Delsarte–Yudin bounds for 13 pure states on ℂP³ with the double-Gaussian potential exp(−2.5r²) − 0.5 exp(−7.5r²)

N = 13 pure states of a system with 4 levels act as classical particles. Unit vectors x and y have the distance r = √(1 − |⟨x,y⟩|²). The energy E sums exp(−2.5r²) − 0.5 exp(−7.5r²) over all 78 pairs, and E₀ is its minimum. Particles may coincide.

Bounds, including those on the energy's second difference in N, are rounded outwards (lower ones down, upper ones up). Gaps and the slack on the trial come from the printed bounds.

Write exp(−2.5r²) − 0.5 exp(−7.5r²) as f(t), with t = |⟨x,y⟩|². The zonal polynomials of ℂP³ are P₁ = (4t − 1)/3, P₂ = (15t² − 10t + 1)/6, P₃ = (56t³ − 63t² + 18t − 1)/10, P₄ = (210t⁴ − 336t³ + 168t² − 28t + 1)/15, P₅ = (792t⁵ − 1650t⁴ + 1200t³ − 360t² + 40t − 1)/21, … By the addition theorem, each structure factor S_k = 1 + (2/13) Σ_pairs P_k(t) is a sum of squares. For h = Σ c_k P_k,
E = 84.5 c₀ − 6.5 h(1) + Σ_pairs (f − h) + 6.5 Σ_(k≥1) c_k S_k,
so E₀ ≥ 84.5 c₀ − 6.5 h(1) if h ≤ f and c₁, c₂, … ≥ 0. Numerically f = 0.168 + 0.342 P₁ + 0.173 P₂ − 0.0204 P₃ − 0.0729 P₄ − 0.0521 P₅ − 0.0248 P₆ + … The negative P₃ term rules out h = f.

Linear programs find h, and interval arithmetic proves h ≤ f. The dual optimum (uncertified) gives a particle w partners at each contact point t, and its first negative S_k shows the least degree worth trying next.
degree | t (w) with w ≥ 0.01 | f(t) | lower bound | next S_k ≤ −0.002 (k ≤ 14) | seconds
1 | 0.188 (12) | 0.13 | 10.1433531 | – | 0.06

The best of 300 descents has, numerically, the same distances around every particle. Its pairs lie at t = 3/16 (×78), where f = 0.1300. Its S_k start 0, 0.30, 1.6, 0.76, 0.94, 1.2. Its verified energy gives 10.1433531 ≤ E₀ ≤ 10.1433532. Random positions average 13.120, so the correlation energy (the amount that the upper bound saves) is 2.977. Relative to the correlation energy, the gap is under 0.0001% at degree 1.

A short certificate is exactly
h = 0.15 + 0.2396 P₁,
with h ≤ f proved on 8 subintervals. It has h(1) = 0.3896 against f(1) = 0.5, so E₀ ≥ 10.142600. Its slack on the trial is 0.000753. From unrounded values, the S_k supply under 0.1% of that. The table shares out the rest, assigning the trial's pairs to the nearest local minimum of f − h.
t | P₁ | f | h | pairs | share of slack
0.188 | −0.083 | 0.13020 | 0.13019 | 78 | over 99.9%
1 | 1 | 0.50000 | 0.38960 | 0 | 0%

The same h gives E₀ ≥ 0.075N² − 0.1948N for every N.
N | lower | upper
11 | 6.93220 | 6.94032
12 | 8.46240 | 8.46860
13 | 10.142600 | 10.1433532
14 | 11.9728 | 12.0051
15 | 13.9530 | 13.9857
With the best bounds for 13, this puts E₀(14) − 2E₀(13) + E₀(12) between 0.148 and 0.187.